Freezing one spin at a time: a lower bound for a 12-site piece of the triangular lattice in the attractive Hubbard model

The sites, with one orbital each, lie on a triangular grid:

   1       2   3   4   5
 6   7       8       9
      10  11  12

The 15 nearest-neighbour bonds are 2–3–4–5, 6–7, 10–11–12, 1–6, 1–7, 2–8, 3–8, 4–9, 5–9, 7–10, 8–11 and 8–12. The Hamiltonian is H = −t Σ hᵢⱼ + U Σ nᵢ↑nᵢ↓, where hᵢⱼ = Σσ (c†ᵢσ cⱼσ + h.c.) hops along a bond. Here t = 1 and U = −2, so energies are in units of t.

We bound E₀, the lowest energy of this finite lattice model with 10 electrons, from below using only 12×12 matrices.

Bounds are rounded outwards (lower ones down, upper ones up), unless marked “about”. Gaps and percentages come from the printed numbers.

The one-electron levels are −2.750, −2.225, −2.035, −1.189, −0.327, 0.495, 1 (three times), 1.392, 1.726 and 1.914, so 10 free electrons close a shell below a gap of 0.822. Minimizing the one-body part and the interaction separately gives about −27.05. From above, the best determinant found gives −21.4865 and a Lanczos vector of spin 0 over 627,264 determinants gives E₀ ≤ −22.1206, a correlation energy of 0.6341.

Every multiplet has a state with five electrons of each spin. Write H = H↑ + H↓, where H↑ has the up spins' one-body terms and half of the interaction. The down electrons don't move in H↑ (a Falicov–Kimball model), so its minimum is found by freezing them on five sites, lowering those by 1, and filling the lowest five levels. H↓ has the same minimum. There are 792 patterns, in 428 symmetry classes, and all were bounded in interval arithmetic in 0.02 s. These are the lowest eight and the highest two. A bond is cut if just one of its ends holds a frozen electron.

frozen on | equivalent patterns | bonds cut | moving electrons there | energy ≥
{1, 3, 5, 10, 12} | 4 | 11 | 3.07 | −11.2278
{1, 3, 4, 10, 12} | 2 | 10 | 3.04 | −11.2260
{1, 2, 4, 10, 12} | 2 | 11 | 3.06 | −11.2047
{3, 5, 7, 10, 12} | 2 | 10 | 3.00 | −11.1925
{3, 4, 7, 10, 12} | 1 | 9 | 2.97 | −11.1908
{1, 3, 10, 11, 12} | 2 | 8 | 2.87 | −11.1806
{1, 3, 8, 10, 12} | 2 | 9 | 2.90 | −11.1758
{1, 3, 7, 10, 12} | 2 | 8 | 2.88 | −11.1711
{2, 4, 5, 8, 9} | 1 | 5 | 2.21 | −10.4851
{1, 4, 5, 6, 9} | 1 | 3 | 2.09 | −10.4520

With {1, 3, 5, 10, 12} frozen, the filled levels are −3.151, −2.666, −2.439, −1.776 and −1.196, and the next is 0.118. No pattern cuts more than its 11 bonds. Before rounding, the filled levels add up to the table's first energy, so E₀ ≥ 2×(−11.2278) = −22.4556. That closes 93% of the distance from −27.05 to the upper bound and leaves 53% of the correlation energy.

Nothing yet makes the frozen and the moving electrons share one density, as the two spins do at Sᶻ = 0 in any multiplet. Adding Σ wᵢ(nᵢ↑ − nᵢ↓) to H↑ and subtracting it from H↓ leaves H unchanged, and keeps the halves mirror images. A moving electron now pays wᵢ and a frozen one −wᵢ. The table gives mean densities per spin and site for the pattern above, each rounded on its own, and tuned values of w, with w₁ = 0.

equivalent sites | frozen | moving | trial state | w
1, 6 | 1/2 | 0.41 | 0.38 | 0
2 | 0 | 0.23 | 0.36 | 0.01
3 | 1 | 0.59 | 0.46 | −0.07
4 | 0 | 0.28 | 0.36 | 0.08
5, 9 | 1/2 | 0.38 | 0.33 | 0.13
7 | 0 | 0.30 | 0.37 | 0.04
8 | 0 | 0.31 | 0.37 | 0.05
10 | 1 | 0.77 | 0.76 | −0.25
11 | 0 | 0.31 | 0.40 | 0.03
12 | 1 | 0.63 | 0.51 | −0.07

lowest patterns now | bonds cut | filled levels' sum ≥ | Σw over the pattern | energy ≥
{4, 5, 7, 8, 11} | 11 | −10.7677 | 0.33 | −11.0977
{1, 5, 8, 10, 11} | 9 | −11.1369 | −0.04 | −11.0969
{1, 5, 7, 8, 11} | 10 | −10.8467 | 0.25 | −11.0967
{1, 3, 5, 8, 10} | 11 | −11.2357 | −0.14 | −11.0957
{1, 3, 5, 10, 11} | 10 | −11.2551 | −0.16 | −11.0951
{1, 2, 4, 10, 12} | 11 | −11.3241 | −0.23 | −11.0941

So E₀ ≥ 2×(−11.0977) = −22.1954, and the gap shrinks by 78%, to 12% of the correlation energy. For other U and electron numbers N the same steps give:

U | N | a lowest pattern at w = 0 | bonds cut | E₀ ≥ | with tuned w | E₀ ≤ (determinant)
−4 | 10 | {1, 3, 5, 10, 12} | 11 | −29.231 | −28.842 | −26.468
0.5 | 10 | {1, 2, 4, 5, 9} | 5 | −16.181 | −16.027 | −15.967
2 | 10 | {1, 2, 4, 5, 8} | 9 | −13.940 | −13.517 | −12.742
4 | 10 | {1, 2, 4, 5, 12} | 9 | −11.858 | −11.381 | −9.002
8 | 10 | {1, 3, 5, 9, 12} | 9 | −9.727 | −9.169 | −6.029
16 | 10 | {1, 2, 5, 9, 12} | 8 | −8.248 | −7.611 | −4.591
−2 | 4 | {7, 8} | 7 | −11.503 | −11.171 | −10.867
−2 | 6 | {4, 7, 8} | 10 | −16.594 | −16.143 | −15.718
−2 | 8 | {3, 4, 7, 11} | 10 | −20.073 | −19.839 | −19.165
−2 | 12 | {2, 3, 4, 5, 10, 12} | 8 | −23.722 | −23.343 | −22.548
−2 | 14 | {2, 3, 4, 5, 9, 10, 12} | 6 | −24.361 | −24.039 | −23.271
−2 | 16 | {1, 2, 3, 5, 6, 9, 10, 12} | 11 | −24.968 | −24.655 | −23.900